A moment hierarchy for spins 1 on an elongated triangular orthobicupola

All 18 sites have spin s = 1. H = Σ J Sᵢ·Sⱼ over 36 bonds:
J = 1 on the path 1–2–…–6, the path 7–8–…–12, 1–6, 1–7, 1–13, 2–8, 2–13, 3–9, 3–14, 4–10, 4–14, 5–11, 5–15, 6–12, 6–15, 7–12, 7–16, 8–16, 9–17, 10–17, 11–18, 12–18, 13–14, 13–15, 14–15, 16–17, 16–18, 17–18
It has 3.9×10⁸ states and 12 site symmetries. Enclose its ground-state energy E₀.

Bounds are rounded outwards (lower ones down, upper ones up). Gaps and percentages come from the printed bounds.

Luttinger–Tisza. As a matrix, J + diag(μ) ⪰ 0 for μ = 3 on {1…12} and 2 on {13…18}. Then H + ½Σ μSᵢ² is a sum of squares, and E₀ ≥ −½Σ μ s(s+1) = −½(12×3×2 + 6×2×2) ≥ −48.000. With s² instead, unentangled states have ⟨H⟩ ≥ −24.000.

Or split H into solvable pieces and their symmetry images, and add up the minima. S(A) sums the spins on the sites A:
  S(1,12)·S(6,7) ≥ −2×(2 + 1) = −6; likewise S(2,9)·S(3,8) and S(4,11)·S(5,10)
  0.5 S(1,2,13)² ≥ 0; likewise S(3,4,14)², S(5,6,15)², S(7,8,16)², S(9,10,17)² and S(11,12,18)²
  0.5 S(13,14,15)² ≥ 0; likewise S(16,17,18)²
Subtract the squares' s(s+1) terms, 12×2 = 24. So E₀ ≥ −3×6 − 24 = −42. Luttinger–Tisza's optimum would make S(1,12)·S(6,7) ≈ −8.0, below its minimum.

Singlets on 1–13, 2–8, 3–14, 4–10, 5–15, 6–12, 7–16, 9–17, 11–18 give E₀ ≤ −9×2 = −18.

Matrix-product states of spin 0 keeping 10, 30, 100 and 300 multiplets (20 s) certify E₀ ≤ −30.284, −31.172, −31.486 and −31.539. From below, minimize ⟨H⟩ over moments that obey ⟨O†O⟩ ≥ 0 for O in a growing span of operators, and two commutator conditions that any ground state meets. Quadratics are Sᵢ·Sⱼ, Sᵢ×Sⱼ and the symmetric traceless tensors SᵢᵃSⱼᵇ (also with i = j). Gaps are relative to the best trial energy, −31.539:
  the identity and the 18 spins, which is Luttinger–Tisza with the best μ (18 moments, <0.1 s): E₀ ≥ −48.000, gap 52%
  + quadratics on the 36 bonds (256 moments, 0.2 s): E₀ ≥ −33.559, gap 6.4%
  + quadratics on 96 pairs within distance 2 (901 moments, 2 s): E₀ ≥ −33.255, gap 5.4%
  + quadratics on all 153 pairs (1068 moments, 3 s): E₀ ≥ −33.058, gap 4.8%
  + ⟨[H, Sᵢ·Sⱼ×Sₖ]⟩ = 0 (1068 moments, 3 s): E₀ ≥ −33.007, gap 4.7%
  + ⟨[O†, [H, O]]⟩ ≥ 0 (1068 moments, 9 s): E₀ ≥ −32.768, gap 3.9%
So −1.8205 ≤ E₀/18 ≤ −1.7521. Entanglement gains at least −24 + 31.539 = 7.539, and the enclosure's width, 1.229, is 16% of that.

The quadratics gain 14.942 in reaching −33.058. That bound falls to −34.289 (8% of the gain lost) without Sᵢ·Sⱼ, falls to −39.774 (45% of the gain lost) without Sᵢ×Sⱼ and falls to −33.116 (under 1% of the gain lost) without the tensors.

Uncertified mean ⟨Sᵢ·Sⱼ⟩ in the last relaxation (trial state in brackets), for 66 of the 153 pairs:
  distance 1: −0.590 (−0.516) on 6 pairs like 1–2, −1.296 (−1.315) on 6 pairs like 1–6, −1.291 (−1.297) on 6 pairs like 1–7, −0.741 (−0.666) on 12 pairs like 1–13, −0.802 (−0.797) on 6 pairs like 13–14
  distance 2: 0.394 (0.334) on 12 pairs like 1–3, 0.458 (0.410) on 6 pairs like 1–8
  distance 3: −0.392 (−0.301) on 6 pairs like 1–4
  distance 4: 0.360 (0.282) on 6 pairs like 1–10
The pieces' gap of 33% arises as the trial state's unrounded correlations give S(1,12)·S(6,7) ≈ −5.22 against −6, 0.5 S(1,2,13)² ≈ 1.2 against 0 and 0.5 S(13,14,15)² ≈ 0.61 against 0.

With ⟨H⟩ at most the trial energy, quadratics and commutators certify that in any ground state ⟨Sᵢ·Sⱼ⟩, averaged over the 6 pairs like 1–2, is in [−1.171, 0.192], which leaves its sign open. Likewise S(S+1) ≤ 6.9, so the total spin is at most 2.